Weighted clusters for the spin-1/2 XY model on the pyrochlore lattice, Δ = 0

Spins 1/2 sit on the infinite pyrochlore lattice (corner-sharing tetrahedra). Its 3D cell has four sites (A1 to A4), and A2(0,0,−1) is A2 shifted by (0,0,−1) cells. Each cell's twelve bonds are equivalent, with J = 1: A1–A2, A1–A2(0,0,−1), A1–A3, A1–A3(1,0,0), A1–A4, A1–A4(0,1,0), A2–A3, A2–A3(1,0,1), A2–A4, A2–A4(0,1,1), A3–A4, A3–A4(−1,1,0).
H = Σ J (SˣᵢSˣⱼ + SʸᵢSʸⱼ + Δ SᶻᵢSᶻⱼ) counts each bond once, with Δ = 0 and ħ = 1. Bound the ground-state energy per site, e.

Bounds are rounded outwards (lower ones down, upper ones up), and a tiny safety margin can shift even round values. Gaps and percentages come from the printed numbers.

Let t be the mean of ⟨SˣSˣ + SʸSʸ⟩ over the bonds and z that of ⟨SᶻSᶻ⟩ over the bonds. Then e = 3t. One bond splits by its total Sᶻ, with levels −0.5, 0.5, 0. Term by term, e ≥ −3 × 0.5 = −1.5000.

Any state bounds e from above. These repeat a unit along the given cell vectors, perhaps with commuting or disjoint gates on top, so that interval arithmetic can evaluate them on the infinite lattice.
optimized unit | repeated by | e ≤
four unentangled spins | (1,0,0) (0,1,0) (0,0,1) | −0.25 + 10⁻⁶
four spins with 12 commuting gates exp(−iθSᶻSᶻ), one a bond, in local axes | (1,0,0) (0,1,0) (0,0,1) | −0.3250
one 16-site cluster | (1,1,1) (1,−1,1) (1,−1,−1) | −0.3133
one 16-site cluster joined by four 4-site gates | (1,1,1) (1,−1,1) (1,−1,−1) | −0.3347

For Anderson's cluster bound, spread one cell's total couplings, 12 for t and 0 for z, over the matching terms in a cluster, to make an operator W. Averaged over its symmetry copies, ⟨W⟩ = 4e in the ground state, so e ≥ λ/4 for its lowest eigenvalue λ. The weights can be tuned, and other terms added with weights that cancel over equivalent places, since neither changes that average. These are six of 42 clusters tried with tuned weights, each the best trade-off of bound and simplicity in its size range, except V, picked as a weaker contrast:
I, A1 with four of its six neighbours: A1, A2(0,0,−1), A3(1,0,0), A4(0,1,0), A2
II, A1 with its six neighbours: A1, A2, A3, A4, A2(0,0,−1), A3(1,0,0), A4(0,1,0)
III, A1 with its six neighbours and one further site: A1, A2(0,0,−1), A3(1,0,0), A4(0,1,0), A2, A3, A4, A1(0,0,−1)
IV, a bond with its eight neighbours: A1, A2, A3, A4, A1(0,0,1), A2(0,0,−1), A3(1,0,0), A4(0,1,0), A3(1,0,1), A4(0,1,1)
V, a hexagon with six of its twelve neighbours: A1, A2, A3(1,0,1), A1(1,0,1), A2(1,0,0), A3(1,0,0), A3, A1(1,0,0), A1(0,0,1), A2(0,0,−1), A2(1,0,1), A3(2,0,1)
VI, a hexagon with eight of its twelve neighbours: A1, A2, A3(1,0,1), A1(1,0,1), A2(1,0,0), A3(1,0,0), A4, A4(0,1,1), A3, A1(0,0,1), A4(0,1,0), A4(1,0,1), A2(0,0,−1), A2(1,0,1)

The table has certified lower bounds on e, with the number of free weights in brackets. The gap is from a row's best bound to the best trial state's energy, relative to that energy's magnitude, 0.3347.
cluster | sites | bonds | equal weights | tuned weights | added pair terms | added four-site terms | gap | seconds
I | 5 | 7 | −0.5174 | −0.4716 (8) | none free | −0.4708 (12) | 41% | 0.2
II | 7 | 12 | −0.4268 | −0.3925 (2) | none free | −0.3924 (3) | 17% | 0.5
III | 8 | 13 | −0.4888 | −0.3925 (16) | −0.3925 (26) | −0.3915 (211) | 17% | 1
IV | 10 | 18 | −0.4364 | −0.3913 (12) | −0.3910 (18) | not run | 17% | 2
V | 12 | 18 | −0.5001 | −0.4770 (2) | −0.4743 (4) | −0.4728 (15) | 41% | 4
VI | 14 | 26 | −0.4616 | −0.3877 (24) | −0.3863 (78) | not run | 15% | 62
On VI, tuned weights close 58% of the gap from −0.4616 and added pair terms 1.1%. The 10 sites of IV beat the 12 of V by 0.0818.

Number the sites of IV from 1 to 10. Each row's terms share its weight evenly.
for | terms | equal weight | mean in a ground state of that W | tuned weight
t | 1–2 | 2/3 | −0.224 | 1.524
t | 1–3, 1–4, 2–3, 2–4 | 8/3 | 0.000 | 4.508
t | 1–6, 2–5 | 4/3 | −0.149 | 1.238
t | 1–7, 1–8, 2–9, 2–10 | 8/3 | −0.149 | 2.477
t | 3–4 | 2/3 | −0.500 | 0.668
t | 5–9, 5–10, 6–7, 6–8 | 8/3 | −0.167 | 1.057
t | 7–8, 9–10 | 4/3 | −0.167 | 0.528
z | 1–2 | 0 | −0.050 | −0.043
z | 1–3, 1–4, 2–3, 2–4 | 0 | 0.000 | −0.64
z | 1–6, 2–5 | 0 | −0.067 | 0.32
z | 1–7, 1–8, 2–9, 2–10 | 0 | −0.067 | 0.64
z | 3–4 | 0 | −0.250 | −0.133
z | 5–9, 5–10, 6–7, 6–8 | 0 | −0.083 | −0.096
z | 7–8, 9–10 | 0 | −0.083 | −0.048
Equal weights let t be −0.500 on 3–4 but 0.000 on the equivalent 1–3. Tuning gives these two terms the weights 0.67 and 1.1, and both means become −0.130 in a mixture of the tuned W's lowest states. For total Sᶻ = 0, 1, 2, 3, 4, W's lowest levels are −1.5652, −1.5650, −1.5649, −1.5623, −1.0492, and no other sector goes below the least of them. With these rounded weights, interval Cholesky factorization proves W ≥ −1.5652, so e ≥ −0.3913.

The best lower bound is the table's entry for VI with added pair terms, whose certificate isn't printed. So −0.3863 ≤ e ≤ −0.3347, which is 0.0847 to 0.1363 below the unentangled state's −0.25. Diagonalizing 16 sites with periods (1,1,1) (1,−1,1) (1,−1,−1) gives an uncertified −0.3841.
uncertified mean | optimum of cluster VI | best trial state | difference × coefficient in e
t | −0.1287 | −0.1116 | 0.0513
z | −0.0482 | −0.0348 | 0.0000
The last column adds up to 0.0513, which differs from cluster VI's gap of 0.0516 owing to rounding.

Retuning cluster IV, without added terms, at other values of Δ gives these bounds, beside its uncertified means:
Δ | e ≥ | t | z
−0.6 | −0.4501 | 0.00 | 0.25
−0.4 | −0.3414 | −0.13 | −0.03
−0.2 | −0.3638 | −0.13 | −0.04
0.2 | −0.4221 | −0.13 | −0.05
0.4 | −0.4551 | −0.13 | −0.06
0.8 | −0.5255 | −0.13 | −0.06
Used as a trial state at another Δ, the original ground state has energy e + (3z)(Δ), which can't be below that row's bound. Since e ≤ −0.3347, Δ = 0.8 gives z ≥ (−0.5255 + 0.3347)/2.4 ≥ −0.080 and Δ = −0.4 gives z ≤ (−0.3414 + 0.3347)/(−1.2) ≤ 0.006.